Is there a bond in the 7iσ state of LiH³⁺?

An electron in ℝ³ has H = −½Δ − 3/r_A − 1/r_B in atomic units, with A and B fixed R apart. In ξ = (r_A+r_B)/R and η = (r_B−r_A)/R, the level that becomes 7i in the united atom, 7iσ, has axial angular momentum m = 0, no node in ξ and 6 nodes in η. With its energy E(R), does W = E + 3/R have a well, or dip under its limit at infinite R?

Bounds are rounded outwards (lower ones down, upper ones up), with the well's depth rounded down and distances after "good to" up. The percentage comes from the printed numbers.

The levels 1sσ, 2pσ, … differ only in η nodes and never cross. At large R the first 6 go to A's n = 1 to 5 and B's n = 1, so 7iσ ends at −1/8 on B (in a tie B's state is lower, as it feels the larger neighbour), with n = 2 and parabolic numbers n₁ = 0, n₂ = 1. There W ≈ −1/8 − 9/R² − 18/R³ (uncertified), which attracts at long range through the n = 2 state's dipole in the field of charge 3.

With E = −2p²/R², 2r_Ar_B(H−E) is the sum of X = −∂(ξ²−1)∂ + p²(ξ²−1) − 4Rξ on ξ > 1 and Y = −∂(1−η²)∂ + p²(1−η²) − 2Rη on |η| < 1. X's lowest eigenvalue α and Y's seventh β grow with p and cancel at the level, so 7iσ lies above a trial energy exactly when α + β > 0 there. On Laguerre and Legendre series, X and Y are diagonal plus a sum of squares. Dropping the squares beyond a cut gives exact floors under α and β, and zeroing the coefficients beyond it gives ceilings.
An uncertified scan of the curve suggests three distances, and their energies the trial value W = −0.131, where p² = 1.5R + 0.0655R²:
R = 30, p² ≈ 103.95: α ≥ −105.3 and β ≥ 105.5, so α + β ≥ 0.2.
R = 40, p² ≈ 164.80: α ≤ −140.19 and β ≤ 140.08, so α + β ≤ −0.11.
R = 50, p² ≈ 238.75: α ≥ −175.2 and β ≥ 175.9, so α + β ≥ 0.7.
So W is under −0.131 at 40 but above it at 30 and 50, and has a minimum between. Shorter cuts at N Laguerre and L Legendre terms show how many that takes:
N | L | W(30) ≥ | W(40) ≤ | W(50) ≥ | well? | time
2 | 10 | −0.3231 | −0.0923 | −1.1568 | undecided | 10 ms
2 | 12 | −0.1439 | −0.1113 | −0.5906 | undecided | 10 ms
2 | 14 | −0.1374 | −0.1276 | −0.2532 | undecided | 10 ms
2 | 16 | −0.1321 | −0.1313 | −0.1590 | undecided | 10 ms
2 | 18 | −0.1316 | −0.1313 | −0.1298 | undecided | 10 ms
3 | 18 | −0.1301 | −0.1313 | −0.1290 | yes | 10 ms

Closer triples narrow it. W(34) is at least 0.0013 under W(32) and 0.00022 under W(36). W(34.6) is at least 2.0×10⁻⁵ under W(34.4) and 4.5×10⁻⁶ under W(34.8). W(34.66) is at least 1.5×10⁻⁷ under W(34.64) and 9.8×10⁻⁸ under W(34.68). So a minimum lies within 0.02 of 34.66, where W ≤ −0.13341.

Here are more enclosures along 7iσ. The kinetic energy T, and W's slope, which the virial theorem gives as −(W+T)/R from unrounded values, are uncertified.
R | E | W + 1/8 | T | slope
21 | [−0.2465, −0.2464] | [0.0213, 0.0215] | 0.248 | −0.0069
28 | [−0.23467, −0.23466] | [−0.00253, −0.00251] | 0.168 | −0.0015
34 | [−0.22151, −0.22150] | [−0.00828, −0.00826] | 0.147 | −0.00041
43 | [−0.20021, −0.20020] | [−0.00545, −0.00543] | 0.118 | 0.00028
55 | [−0.18275, −0.18274] | [−0.00321, −0.00319] | 0.121 | 0.00012
87 | [−0.16072, −0.16071] | [−0.00124, −0.00122] | 0.124 | 2.9×10⁻⁵
120 | [−0.15064, −0.15063] | [−0.00064, −0.00063] | 0.124 | 1.1×10⁻⁵

To cover the gaps between these points, note that the product RE falls as R grows, with slope −T. So a floor under E at R keeps W ≥ −0.14 inwards as far as (RE + 3)/(−0.14):
E(120) ≥ −0.151 gives RW ≥ −15.12, good to 108.
E(108) ≥ −0.154 gives RW ≥ −13.632, good to 98.
E(98) ≥ −0.157 gives RW ≥ −12.386, good to 88.5.
E(88.5) ≥ −0.161 gives RW ≥ −11.2485, good to 80.4.
E(80.4) ≥ −0.164 gives RW ≥ −10.1856, good to 72.8.
E(72.8) ≥ −0.168 gives RW ≥ −9.2304, good to 66.
E(66) ≥ −0.173 gives RW ≥ −8.418, good to 60.2.
E(60.2) ≥ −0.178 gives RW ≥ −7.7156, good to 55.2.
E(55.2) ≥ −0.183 gives RW ≥ −7.1016, good to 50.8.
E(50.8) ≥ −0.188 gives RW ≥ −6.5504, good to 46.8.
In all, 24 steps reach 0, the shortest 1.6 long at R = 34.2. W ≥ −0.135 takes 44 steps (0.3 s). W ≥ −0.1336 takes 91 steps (0.8 s).

So the least W for R ≤ 120 is in [−0.1336, −0.13341], a gap of 2.3% of the depth 0.00841 that comes next. 7iσ is bound by at least 0.00841 hartree (0.22 eV) against −1/8. Multiplying both charges by t, at R/t, multiplies E by t² and the repulsion by t³, so it stays bound for t < 1 + 0.00841×34.66/3, which is at least 1.097.